Handy–Bessis bounds for the potential 4/r³ + r (five dimensions, ℓ = 0)

A particle in five dimensions has H = ½p² + V(r), with V = 4/r³ + r and ħ = m = 1. Its angular momentum is ℓ = 0. Bound the lowest level of this sector, E₀.

Bounds, including derived ones, are rounded outwards (lower ones down, upper ones up). Widths and widening factors come from the printed numbers.

The reduced radial function u obeys −0.5u″ + Uu = Eu, with U = 4r⁻³ + r⁻² + r, and vanishes at the origin faster than any power. The lowest state has no node, so μₜ = ∫rᵗu dr are the moments of a positive measure. For a test function h, (H − E)h = R with
  R = −0.5h″ + (r + r⁻² + 4r⁻³ − E)h.
At E = E₀, ∫Ru dr = 0. Taking h = rᵗ for any integer t gives
  μₜ₊₁ − Eμₜ − 0.5(t + 1)(t − 2)μₜ₋₂ + 4μₜ₋₃ = 0
With μ₀ = 1, in terms of E, μ₁, μ₋₁ and μ₂,
  μ₋₃ = (4E − 4μ₁ − Eμ₁ + μ₋₁ + μ₂)/16
  μ₋₄ = −0.25 + 0.25Eμ₋₁
  μ₋₂ = 0.25Eμ₁ − 0.25μ₋₁ − 0.25μ₂
  μ₋₅ = (−2 + E²μ₁ − 4μ₋₁ + Eμ₋₁ − Eμ₂)/16

Their Hankel matrix must be positive, also when weighted by r. Where that fails, some h has R > 0, which the integral above forbids at E₀. At E = 3.2,
  h = r³ − 11r² + 41r − 59.4 + 42r⁻¹ − 14r⁻² + 2r⁻³
  h″ = 6r − 22 + 84r⁻³ − 84r⁻⁴ + 24r⁻⁵
  R = r⁴ − 14.2r³ + 76.2r² − 192.6r + 236.08 − 151.4r⁻¹ + 151.4r⁻² − 244r⁻³ + 196r⁻⁴ − 66r⁻⁵ + 8r⁻⁶
R is positive for r > 0, with minimum 0.039 at r ≈ 2.04. As h > 0 too, the local energy E + R/h exceeds E, and E₀ > 3.2 (Barta).
At E = 3.8,
  h = r⁴ − 19r³ + 137r² − 465.3r + 780.7 − 705r⁻¹ + 354r⁻² − 90r⁻³ + 10r⁻⁴
  h″ = 12r² − 114r + 274 − 1410r⁻³ + 2124r⁻⁴ − 1080r⁻⁵ + 200r⁻⁶
  R = r⁵ − 22.8r⁴ + 209.2r³ − 990.9r² + 2590.84r − 3747.66 + 3115.7r⁻¹ − 2515.7r⁻² + 3474.8r⁻³ − 3566r⁻⁴ + 1866r⁻⁵ − 450r⁻⁶ + 40r⁻⁷
R is positive for r > 0, with minimum 0.065 at r ≈ 1.48. Here h changes sign at r ≈ 1.20 and 4.57. Kept only where h < 0, so that hR < 0, the test function is a trial state of energy below E, so E₀ < 3.8.
The table has the best bounds found as more moments are used, each with an exactly checked h. Diagonalization guides the search for E. The interval's width is relative to the first excitation energy in this sector, E₁ − E₀ ≈ 1.14.

moments | matrix size | E₀ | width | seconds
r⁻³ to r | 3 | ≥ 2.74 | — | 0.02
r⁻⁴ to r² | 4 | ≥ 2.74 | — | 0.02
r⁻⁵ to r³ | 5 | ≥ 2.95 | — | 0.03
r⁻⁶ to r⁴ | 6 | [3.24, 13.57] | 9.1 | 0.07
r⁻⁷ to r⁵ | 7 | [3.24, 3.67] | 0.38 | 0.04
r⁻⁸ to r⁶ | 8 | [3.32, 3.62] | 0.26 | 0.04
r⁻⁹ to r⁷ | 9 | [3.391, 3.57] | 0.16 | 0.05
r⁻¹¹ to r⁹ | 11 | [3.419, 3.448] | 0.025 | 0.09
r⁻¹³ to r¹¹ | 13 | [3.425, 3.4339] | 0.0078 | 0.1
r⁻¹⁵ to r¹³ | 15 | [3.4314, 3.4330] | 0.0014 | 0.2
r⁻¹⁷ to r¹⁵ | 17 | [3.43209, 3.43241] | 2.8×10⁻⁴ | 0.3
r⁻²¹ to r¹⁹ | 21 | [3.432145, 3.4321550] | 8.8×10⁻⁶ | 0.6

With moments from r⁻¹¹ to r⁹: leaving out the matrix weighted by r widens the interval to [3.37, 3.448], by a factor of 2.7.

Let E* be the lowest level for ℓ = 1. With test functions h,
  R = −0.5h″ + (r + 3r⁻² + 4r⁻³ − E)h
  μₜ₊₁ − Eμₜ − 0.5(t + 2)(t − 3)μₜ₋₂ + 4μₜ₋₃ = 0
  μ₋₃ = (4E − 4μ₁ − 3Eμ₁ + 9μ₋₁ + 3μ₂)/16
  μ₋₄ = (−8 − 4E + 4μ₁ + 3Eμ₁ − 9μ₋₁ + 8Eμ₋₁ − 3μ₂)/32
  μ₋₂ = 0.25Eμ₁ − 0.75μ₋₁ − 0.25μ₂
At E = 3.6,
  h = r³ − 12r² + 49.4r − 81.76 + 66r⁻¹ − 25r⁻² + 4r⁻³
  h″ = 6r − 24 + 132r⁻³ − 150r⁻⁴ + 48r⁻⁵
  R = r⁴ − 15.6r³ + 92.6r² − 259.6r + 340.336 − 162.4r⁻¹ + 46.32r⁻² − 209.44r⁻³ + 264r⁻⁴ − 112r⁻⁵ + 16r⁻⁶
R is positive for r > 0, with minimum 0.024 at r ≈ 2.28. Also h > 0, so E* > 3.6.
Moments from r⁻²¹ to r¹⁹ put E* in [3.815764, 3.8157760], and E* − E₀ in [0.383609, 0.383631].